Testing the largest local energy for a well between two plateaus

(a) A particle on the line has H = −d²/dx² + V with V = 12 tanh⁴x − (1/4) tanh³x (ħ²/2m = 1). E₀ is its lowest energy. Put t = tanh x ∈ (−1, 1), so that t′ = 1 − t² and V = 12t⁴ − t³/4, which tends to 49/4 on the left and 47/4 on the right. Let φ > 0 have −φ′/φ = W, where W = 4t + 1/2. Prove or refute the claim E₀ ≤ sup Hφ/φ.
(b) A particle on the line has H = −d²/dx² + V with V = 12 tanh⁴x − 9 tanh³x (ħ²/2m = 1). Put t = tanh x ∈ (−1, 1), so that t′ = 1 − t² and V = 12t⁴ − 9t³, which tends to 21 on the left and 3 on the right. Let φ > 0 have −φ′/φ = W, where W = 3t − 3/2. The rest is as in (a).

Bounds are rounded outwards (lower ones down, upper ones up). Gaps and percentages come from the rounded numbers as printed.

(a) The local energy is U = Hφ/φ = V + W′ − W². Here
  W′ = 4 − 4t² and W² = 16t² + 4t + 1/4
  U = 12t⁴ − t³/4 − 20t² − 4t + 15/4
  99/25 − U = −12t⁴ + t³/4 + 20t² + 4t + 21/100 = (t + 1/10)²[(t + 1)(293/20 − 12t) + 73719/15200] + (1369/15200)(t + 151/370)² ≥ 0
so sup U ≤ 99/25 = 3.96. As W runs from −7/2 to 9/2, φ decays and its energy is an average of U, and the claim is true.

The other half of Barta's inequality, E₀ ≥ inf U, holds for any other W too, and needs no decay. With W = at, U = 12t⁴ − t³/4 − (a² + a)t² + a, and inf U is largest near a = 1.80. For W = 2t,
  W′ = 2 − 2t² and W² = 4t²
  U = 12t⁴ − t³/4 − 6t² + 2
  U − 7/6 = 12t⁴ − t³/4 − 6t² + 5/6 = 12(t² − t/96 − 1/4)² + (1 − t)(t/768 + 49/768) + 5/256 ≥ 0
so E₀ ≥ 7/6 > 1.166.

Upper bound. Take ψ = χ = (sech x)^(5/2), so that ψ′/χ = −5t/2. Averaging over the normalized χ², (n + 5)⟨tⁿ⁺¹⟩ = n⟨tⁿ⁻¹⟩, so ⟨t²⟩ = 1/6, ⟨t³⟩ = 0 and ⟨t⁴⟩ = 1/16. Then
  kinetic = ⟨25t²/4⟩ = 25/24
  potential = ⟨12t⁴ − t³/4⟩ = 3/4
and E₀ ≤ 25/24 + 3/4 = 43/24 < 1.792.

So 1.166 ≤ E₀ ≤ 1.792, a gap of 35% of the zero-point energy. Numerically (uncertified) E₀ ≈ 1.7705. On the same scale the lower bound misses it by 34%, and the upper bounds 3.960 and 1.792 by 124% and 1.2%.

(b) Here
  W′ = 3 − 3t² and W² = 9t² − 9t + 9/4
  U = 12t⁴ − 9t³ − 12t² + 9t + 3/4
  9/4 − U = −12t⁴ + 9t³ + 12t² − 9t + 3/2 = (t − 1/3)²(t + 1)(13 − 12t) + (t − 2/9)² + 1/162 ≥ 0
so sup U ≤ 9/4 = 2.25. As W runs from −9/2 to 3/2, φ decays and its energy is an average of U, and the claim is true.

With W = kt³ + bt + a, U = −k²t⁶ + (−2bk − 3k + 12)t⁴ − (2ak + 9)t³ + (−b² − b + 3k)t² − 2abt + b − a², and inf U is largest near a = −0.495, b = 1.03 and k = 0.906. For W = 4t³/5 + t − 1/2,
  W′ = −12t⁴/5 + 7t²/5 + 1 and W² = 16t⁶/25 + 8t⁴/5 − 4t³/5 + t² − t + 1/4
  U = −16t⁶/25 + 8t⁴ − 41t³/5 + 2t²/5 + t + 3/4
  U − 3/5 = (t + 1/6)²[(t − 2/3)²[(1 − t)(16t/25 + 32/25) + 5617/3600] + (363/80)(t − 74/99)²] + (289t/8100 + 649/14580) ≥ 0
so E₀ ≥ 3/5 = 0.6.

Upper bound. Take ψ = χ = e^x·sech²x, so that ψ′/χ = 1 − 2t. Averaging over the normalized χ², (n + 4)⟨tⁿ⁺¹⟩ = n⟨tⁿ⁻¹⟩ + 2⟨tⁿ⟩, so ⟨t⟩ = 1/2, ⟨t²⟩ = 2/5, ⟨t³⟩ = 3/10 and ⟨t⁴⟩ = 9/35. Then
  kinetic = ⟨4t² − 4t + 1⟩ = 8/5 − 2 + 1 = 3/5
  potential = ⟨12t⁴ − 9t³⟩ = 108/35 − 27/10 = 27/70
and E₀ ≤ 3/5 + 27/70 = 69/70 < 0.986.

So 0.600 ≤ E₀ ≤ 0.986, a gap of 29% of the zero-point energy (1.35). Numerically (uncertified) E₀ ≈ 0.9494. On the same scale the lower bound misses it by 26%, and the upper bounds 2.250 and 0.986 by 96% and 2.7%.